Certifying the spin gap of a nine-site piece of the triangular lattice in the Hubbard model

The sites, with one orbital each, lie on a triangular grid:

   1   2
 3   4   5   6   7
           8   9

The 14 nearest-neighbour bonds are 1–2, 3–4–5–6–7, 8–9, 1–3, 1–4, 2–4, 2–5, 5–8, 6–8, 6–9 and 7–9. The Hamiltonian is H = −Σ tᵢⱼhᵢⱼ + U Σ nᵢ↑nᵢ↓, where hᵢⱼ = Σσ (c†ᵢσ cⱼσ + h.c.) hops along a bond. The hopping tᵢⱼ is 0.5 on 1–2 and 8–9, and 1 on the other bonds, with U = 8.

For nine electrons in this finite lattice model, E(S) is the lowest energy with total spin S. Which spin lies lowest, and by how much?

Bounds are rounded outwards (lower ones down, upper ones up). Gaps and ratios come from the rounded numbers.

The one-electron levels are −3.099, −2.342, −0.942, −0.075, 0.804, 1, 1.369, 1.417 and 1.867, so nine free electrons leave an open shell, with one in the orbital at 0.804. Site by site, the frontier orbital is (0.46, 0.31, −0.33, −0.20, −0.28, −0.20, −0.33, 0.31, 0.46) at 0.804. The odd ring on sites 6, 8 and 9 puts the graph outside Lieb's theorem. The table has the first four of the five possible spins.

S | multiplets | free electrons | E(S) ≤ (numerical eigenvector)
1/2 | 8,820 | −12.11 | −2.938
3/2 | 5,760 | −11.04 | −2.772
5/2 | 1,215 | −8.73 | −2.407
7/2 | 80 | −4.97 | −1.371

The trial states suggest Δ = E(3/2) − E(1/2) ≈ 0.166, but a positive lower bound on Δ needs a lower bound on E(3/2) above −2.938. We minimize ⟨H⟩ over moments for which ⟨A†B⟩ is a positive semidefinite matrix, and verify the dual solution in interval arithmetic. The sector enters as ⟨A†Z⟩ = 0 for Z = Σnᵢ − 9 and the total Sᶻ − S and S⁺, which annihilate a multiplet's top state. Moments are averaged over the symmetry (1↔9, 2↔8, 3↔7, 4↔6). Rung 0 draws A and B from 1, cᵢσ, nᵢ, nᵢ↑nᵢ↓, cᵢ↑cᵢ↓ and the spins Sᵢ, and each later rung adds a family, all together with adjoints, spin-rotated images and i ↔ j.

rung | added | moments | seconds | E(1/2) ≥ | E(3/2) ≥ | Δ ≥ | Δ ≤
0 | – | 263 and 263 | 0.1 | −11.867 | −10.882 | −7.944 | 9.095
1 | nᵢ↓cᵢ↑ on the 9 sites | 375 and 375 | 0.2 | −4.741 | −4.121 | −1.183 | 1.969
2 | Sᶻᵢcⱼ↑ + S⁻ᵢcⱼ↓ on the 14 bonds | 1126 and 1126 | 2.3 | −3.443 | −3.201 | −0.263 | 0.671
3 | Sᶻᵢcₖ↑ + S⁻ᵢcₖ↓ on the 10 pairs i, k two bonds apart | 2063 and 2063 | 9.7 | −3.314 | −3.094 | −0.156 | 0.542
4 | nᵢcⱼ↑ on the 14 bonds | 3539 and 3539 | 40 | −3.275 | −3.049 | −0.111 | 0.503
5 | c†ᵢσ cⱼσ′ and cᵢσ cⱼσ′ on the 14 bonds | 4360 and 4360 | 54 | −3.274 | −3.037 | −0.099 | 0.502

No rung proves Δ > 0: the last leaves 0.265 between the bounds on E(3/2), which is 1.6 times the expected gap. The differences of each rung's two lower bounds, 0.620, 0.242, 0.220, 0.226 and 0.237 from rung 1 on, are only estimates. At rung 3, a rotation-invariant mixture with only ⟨S²⟩ ≥ 15/4 has 963 moments and gives E(3/2) ≥ −3.238, a loss of 0.144. Keeping Sᶻ = 3/2 but dropping the condition on S⁺ gives −3.096, a loss of 0.002.

Some uncertified moments at rung 5, beside the symmetry-averaged trial states', are:

moment | S = 1/2, optimum | S = 1/2, trial | S = 3/2, optimum | S = 3/2, trial
⟨Sᶻ₁⟩ | 0.060 | 0.126 | 0.274 | 0.448
⟨Sᶻ₂⟩ | 0.175 | 0.124 | 0.332 | 0.329
⟨Sᶻ₃⟩ | 0.032 | −0.055 | 0.167 | 0.028
⟨Sᶻ₄⟩ | 0.015 | 0.107 | −0.015 | 0.015
⟨Sᶻ₅⟩ | −0.064 | −0.103 | −0.017 | −0.141
⟨h₁₂⟩ | 0.126 | 0.112 | 0.116 | 0.090
⟨h₁₃⟩ | 0.682 | 0.789 | 0.422 | 0.344
⟨h₁₄⟩ | 0.400 | 0.146 | 0.403 | 0.198
⟨h₂₄⟩ | 0.515 | 0.486 | 0.423 | 0.323
⟨h₂₅⟩ | 0.556 | 0.486 | 0.489 | 0.596
⟨h₃₄⟩ | 0.456 | 0.433 | 0.603 | 0.810
⟨h₄₅⟩ | 0.461 | 0.437 | 0.535 | 0.384
electrons per orbital at −0.075 | 1.186 | 1.162 | 1.057 | 0.993
electrons per orbital at 0.804 | 0.758 | 0.709 | 0.885 | 0.921
electrons per orbital at 1.000 | 0.705 | 0.780 | 0.835 | 0.970
electrons per orbital at 1.369 | 0.579 | 0.567 | 0.635 | 0.583
electrons per orbital at 1.417 | 0.615 | 0.657 | 0.615 | 0.576

For other values of U the first rungs give these lower bounds on Δ.

U | E(1/2) ≤ | E(3/2) ≤ | difference | rung 1 | rung 2 | rung 3
−8 | −37.343 | −31.331 | 6.012 | 4.656 | 4.954 | 5.081
−2 | −17.206 | −15.390 | 1.816 | 1.482 | 1.571 | 1.604
1 | −9.980 | −9.162 | 0.818 | 0.672 | 0.748 | 0.769
2 | −8.139 | −7.529 | 0.610 | 0.118 | 0.389 | 0.449
4 | −5.385 | −5.074 | 0.311 | −0.832 | −0.162 | −0.053
16 | −1.528 | −1.424 | 0.104 | −0.779 | −0.100 | −0.043